3-state Potts model on the tetragonal lattice of chains, with J₁, J₂, J₃ and J₄

The infinite tetragonal lattice of chains consists of the integer points (x, y, z), with metric R² = 3x² + 3y² + z². Each site has one of 3 colours s, and H = Σ J δ(sᵢ, sⱼ), counting each pair once, with couplings labelled by symmetry class.

class | R² | example | pairs per site
1 | 1 | (0,0,0) to (0,0,1) | 1
2 | 3 | (0,0,0) to (1,0,0) | 2
3 | 4 | (0,0,0) to (1,0,1), Δz = ±1 | 4
4 | 6 | (0,0,0) to (1,1,0) | 2

Bound the ground-state energy per site, E₀, for (J₁, J₂, J₃, J₄) = (8, 1, 2, 1), (3, −1, 1, 1), (4, −1, 2, 3) and (6, 2, −1, 2).

With spatial averages P = ⟨δ(sᵢ, sⱼ)⟩, the energy per site is E = J₁P₁ + 2J₂P₂ + 4J₃P₃ + 2J₄P₄. An inequality that holds in every state of a small cluster can be averaged over all the cluster's symmetry images. That makes it a linear constraint on these moments in any configuration, periodic or not. Below, a, b, c, … are the values on a cluster's sites, in order, and brackets give the classes of their pairs. Each step adds a constraint that the last optimum violates, and minimizes E again. The steps were picked from a wider search, with the final certificate known.

For (8, 1, 2, 1), E = 8P₁ + 2P₂ + 8P₃ + 2P₄. Term by term, E ≥ 0 at the moments (P₁, P₂, P₃, P₄) = (0, 0, 0, 0).
On the tetrahedron a (0,0,0), b (1,1,0), c (1,0,1), d (0,1,1) [ac, ad, bc, bd in class 3; ab, cd in 4], unit weights give ⟨Σ N²⟩ = 4 + 8P₃ + 4P₄ ≥ 4+1+1, or L₁ = −1 + 4P₃ + 2P₄ ≥ 0. Here N is the total weight of the sites of one colour, and 3 integers with a given sum have the least Σ N² when as equal as possible. It was −1 at the last optimum; now linear programming gives E ≥ 1 at (0, 0, 0, 1/2).
On the rectangle a (0,0,0), b (1,0,0), c (0,0,1), d (1,0,1) [ac, bd in 1; ab, cd in 2; ad, bc in 3], unit weights give ⟨Σ N²⟩ = 4 + 4P₁ + 4P₂ + 4P₃ ≥ 4+1+1, or L₂ = −1 + 2P₁ + 2P₂ + 2P₃ ≥ 0. It was −1; now E ≥ 2 at (0, 1/2, 0, 1/2).
The certificate is E − 2 = L₁ + L₂ + 6P₁ + 2P₃, in which no term is negative. From above, a search of periodic cells suggests colour 1 where x − y + 3z ≡ 0, 1 mod 6; colour 2 for 2, 3; otherwise colour 3 (6-site cell). Per cell 0 of 6, 6 of 12, 0 of 24 and 6 of 12 pairs are alike, which matches the optimum, so E₀ = 2.
Relative to the ordering energy (a uniformly random configuration’s energy minus this one’s), 20/3 − 2 = 14/3, the gap went 43%, 21%, 0, and dropping one constraint reopens it to 21% (L₁) or 21% (L₂). For general couplings the multipliers are J₄ on L₁, J₂ on L₂, J₁ − 2J₂ on P₁ and 4J₃ − 2J₂ − 4J₄ on P₃. Varying J₂ alone, the proof holds for 0 ≤ J₂ ≤ 2. Below 0 the structure is beaten by colour 1 where 2y + z ≡ 0 mod 4; colour 2 for 2; otherwise colour 3 (4-site cell), with moments (0, 3/4, 0, 1/2). Above 2 it is beaten by colour 1 at (0,0,0); colour 2 at (0,1,0); otherwise colour 3, with periods (0,0,2), (1,1,1), (1,−1,1) (4-site cell), with moments (0, 1/4, 1/4, 0).

For (3, −1, 1, 1), E = 3P₁ − 2P₂ + 4P₃ + 2P₄. With L₁ and L₂, E ≥ −1 at (0, 1, 0, 1/2).
On (0,0,0), (1,0,0), (0,1,0) [ab, ac in 2; bc in 4], weights −1, 1, 1 give ⟨Σ N²⟩ = 3 − 4P₂ + 2P₄ ≥ 1, or L₃ = 1 − 2P₂ + P₄ ≥ 0. It was −1/2; now E ≥ −1/2 at (0, 3/4, 0, 1/2).
The certificate is E + 1/2 = (1/2)L₁ + L₃ + 3P₁ + 2P₃. Take colour 1 where 2y + z ≡ 0 mod 4; colour 2 for 2; otherwise colour 3 (4-site cell). Per cell 0 of 4, 6 of 8, 0 of 16 and 4 of 8 pairs are alike, which matches the optimum, so E₀ = −1/2.
Relative to the ordering energy, 7/3 + 1/2 = 17/6, the gap went 18%, 0, and dropping one constraint reopens it to 18% (L₁) or 18% (L₃). As P₂ = 3/4 + (1/4)L₁ − (1/2)L₃ − P₃, any configuration within ε of E₀ has 3/4 − (1/2)ε ≤ P₂ ≤ 3/4 + (1/2)ε.

For (4, −1, 2, 3), E = 4P₁ − 2P₂ + 8P₃ + 6P₄. With L₁ to L₃, E ≥ 1 at (0, 1/2, 1/4, 0).
The certificate is E − 1 = 2L₁ + L₃ + 4P₁ + P₄. Take colour 1 where y − z ≡ 0 mod 3; colour 2 for 1; otherwise colour 3 (3-site cell). Per cell 0 of 3, 3 of 6, 3 of 12 and 0 of 6 pairs are alike, which matches the optimum, so E₀ = 1.
Relative to the ordering energy, 16/3 − 1 = 13/3, dropping one constraint reopens the gap to 46% (L₁) or 23% (L₃). The simpler choice of colour 1 where y + z ≡ 0 mod 2; otherwise colour 2 (2-site cell) has moments (0, 1/2, 1/2, 0), so the certificate's nonzero term is L₁ = 1, and it lies 2·1 = 2 above the lower bound.

For (6, 2, −1, 2), E = 6P₁ + 4P₂ − 4P₃ + 4P₄. With L₁ to L₃, E ≥ −4 at (0, 0, 1, 0).
On (1,0,0), (0,1,0), (0,0,1) [ac, bc in 3; ab in 4], weights 1, 1, −1 give ⟨Σ N²⟩ = 3 − 4P₃ + 2P₄ ≥ 1, or L₄ = 1 − 2P₃ + P₄ ≥ 0. It was −1; now E ≥ −2 at (0, 0, 1/2, 0).
On the square a (0,0,0), b (1,0,0), c (0,1,0), d (1,1,0) [ab, ac, bd, cd in 2; ad, bc in 4], unit weights give ⟨Σ N²⟩ = 4 + 8P₂ + 4P₄ ≥ 4+1+1, or L₅ = −1 + 4P₂ + 2P₄ ≥ 0. It was −1; now E ≥ −1 at (0, 0, 3/4, 1/2).
The certificate is E + 1 = 2L₄ + L₅ + 6P₁. Take colour 1 at (0,0,0); colour 2 at (0,1,0); otherwise colour 3, with periods (1,0,1), (0,0,2), (0,2,0) (4-site cell). Per cell 0 of 4, 2 of 8, 8 of 16 and 0 of 8 pairs are alike, and the moments are (0, 1/4, 1/2, 0), so E₀ = −1.
Relative to the ordering energy, 10/3 + 1 = 13/3, the gap went 69%, 23%, 0, and dropping one constraint reopens it to 46% (L₄) or 23% (L₅). The simpler choice of colour 1 where x + y + z ≡ 0 mod 2; otherwise colour 2 (2-site cell) has moments (0, 0, 1, 1), so the certificate's nonzero term is L₅ = 1, and it lies 1 above the lower bound.

The searches whose results were kept took 0.4 s.